Ground-state bootstrap of two coupled Kerr oscillators with two-photon driving

Bosonic modes a and b have, with no cut-off on the number of quanta,
  H = a†²a² + b†²b² − b†b − 0.25(b†² + b²) + 0.25(a†b + b†a).
Bound its lowest eigenvalue E₀ on both sides.

Bounds, including derived ones, are rounded outwards (lower ones down, upper ones up). Widths and growth factors come from the printed numbers, and keep two significant digits.

Means are taken in a ground state, averaged over (a, b) → (−a, −b) and complex conjugation, so they are real. The equations of motion are
  [a, H] = 2a†a² + 0.25b
  [b, H] = 2b†b² + 0.25a − 0.5b† − b
Stationarity, ⟨[O, H]⟩ = 0, gives
  O = a²: 4⟨a†a³⟩ + 2⟨a²⟩ + 0.5⟨ab⟩ = 0
  O = a†b: −2⟨a†b†a²⟩ + 2⟨b†²ab⟩ + 0.25⟨a†a⟩ − 0.5⟨ab⟩ − ⟨b†a⟩ − 0.25⟨b†b⟩ = 0
  O = ab: 2⟨a†a²b⟩ + 2⟨b†ab²⟩ + 0.25⟨a²⟩ − ⟨ab⟩ − 0.5⟨b†a⟩ + 0.25⟨b²⟩ = 0
  O = b²: 4⟨b†b³⟩ + 0.5⟨ab⟩ − ⟨b†b⟩ − 0.5 = 0
No operator lowers the ground energy, so ⟨O†[H, O]⟩ ≥ 0:
  O = a: −2⟨a†²a²⟩ − 0.25⟨b†a⟩ ≥ 0
  O = a†: 2⟨a†²a²⟩ + 4⟨a†a⟩ + 0.25⟨b†a⟩ ≥ 0
  O = b: −2⟨b†²b²⟩ − 0.25⟨b†a⟩ + 0.5⟨b²⟩ + ⟨b†b⟩ ≥ 0
  O = b†: 2⟨b†²b²⟩ + 0.25⟨b†a⟩ − 0.5⟨b²⟩ + 3⟨b†b⟩ − 1 ≥ 0
  O = a†a: −0.25⟨b†a⟩ ≥ 0
  O = a†b: 2⟨a†²b†a²b⟩ − 2⟨a†b†²ab²⟩ − 0.25⟨a†b†a²⟩ + 0.5⟨a†ab²⟩ + 5⟨a†b†ab⟩ + 0.25⟨b†²ab⟩ − 2⟨b†²b²⟩ − 0.25⟨b†a⟩ + 0.5⟨b²⟩ + ⟨b†b⟩ ≥ 0

For a short certificate, H equals −1.55 + v†Gv, where the positive pivots of G's Gaussian elimination show that it is a sum of squares:
  v = (b², a², b†b, b†a, a†b, a†a, 1), G = [0.32, 0.051, 0, 0, 0, 0, −0.25; 0.051, 0.636, 0, 0, 0, 0, 0; 0, 0, 0.68, 0.156, −0.156, −0.0541, −0.8668; 0, 0, 0.156, 0.0546, −0.051, −0.0887, −0.136; 0, 0, −0.156, −0.051, 0.0536, 0.0887, 0.1413; 0, 0, −0.0541, −0.0887, 0.0887, 0.364, −0.2093; −0.25, 0, −0.8668, −0.136, 0.1413, −0.2093, 1.55], pivots ≈ 0.32, 0.63, 0.68, 0.019, 0.0055, 0.012, 0.026
So E₀ ≥ −1.55.

By themselves, squares O†O with O above degree 2 add nothing, since their leading terms can't cancel. They count in the rows that impose both ⟨O†O⟩ ≥ 0 and ⟨O†[H, O]⟩ ≥ 0. The table has the least and greatest ⟨H⟩ that the constraints allow, for all O up to a degree, from exactly checked semidefinite duals. The width between them is relative to 0.534, the best upper bound's gain over the best coherent state, whose energy is about −0.722.

constraints | free moments | lower | upper | width | seconds
squares only | 25 | −1.315 | none | — | 0.04
both, degree 2 | 35 | −1.310 | −0.221 | 2.0 | 0.1
both, degree 3 | 76 | −1.2598 | −1.133 | 0.24 | 0.7
both, degree 4 | 138 | −1.255595130 | −1.2555940 | 2.1×10⁻⁶ | 9
both, degree 5 | 225 | −1.255595130 | −1.255595129 | 1.9×10⁻⁹ | 84

A trial state with 30 oscillator states a mode gives E₀ ≤ −1.255595129. With constraints left out at degree 4, and a looser tolerance that alone can cost up to 6×10⁻⁹, each bound's distance from the opposite end of the best interval, [−1.255595130, −1.255595129], grows by the factor in brackets:

restriction | lower | upper
O above degree 2 only annihilates | −1.2620 (×6.4×10⁶) | −0.942 (×2.8×10⁵)
O above degree 2 has at most one creation operator | −1.25559531 (×180) | −1.200 (×49000)
no O above degree 2 mixes modes | −1.25585 (×2.5×10⁵) | −1.146 (×97000)
⟨O†[H, O]⟩ ≥ 0 only to degree 3, stationarity kept | −1.255595133 (×4.0) | −1.2555930 (×1.9)
⟨O†O⟩ only to degree 3 | −1.2577 (×2.1×10⁶) | −1.2540 (×1400)

With ⟨H⟩ at most the trial state's energy, the constraints bound other means, beside uncertified values.

mean of | certified at degree 4 | an optimum with squares only
a†a | [0.90658, 0.90660] | 0.78
b†b | [1.12755, 1.12756] | 1.16
a†²a² | [0.02555, 0.02556] | 0.0048
a†² + a² | [0.08140, 0.08141] | 0.087
a†b + b†a | [−1.14497, −1.14496] | −1.25
a†b† + ab | [−0.47850, −0.47849] | −0.60
a†b†ab | [0.93121, 0.93122] | 0.82

The best coherent state, rounded to a = −0.5 and b = 0.9, gives E₀ ≤ −0.721. On the Fock states |0, 0⟩, |0, 2⟩, |1, 1⟩, |1, 3⟩, |2, 0⟩,
  H = [0, −0.25√2, 0, 0, 0; −0.25√2, 0, 0.25√2, 0, 0; 0, 0.25√2, −1, −0.25√6, 0.25√2; 0, 0, −0.25√6, 3, 0; 0, 0, 0.25√2, 0, 2],
and the vector (−0.09, −0.31, 1, 0.14, −0.11) gives E₀ ≤ −1.237. The ratio ⟨a†²a²⟩/⟨a†a⟩² is in [0.0310, 0.0311], so the number distribution is narrower than Poisson's. The covariance of a†a and b†b is negative, in [−0.09104, −0.09099].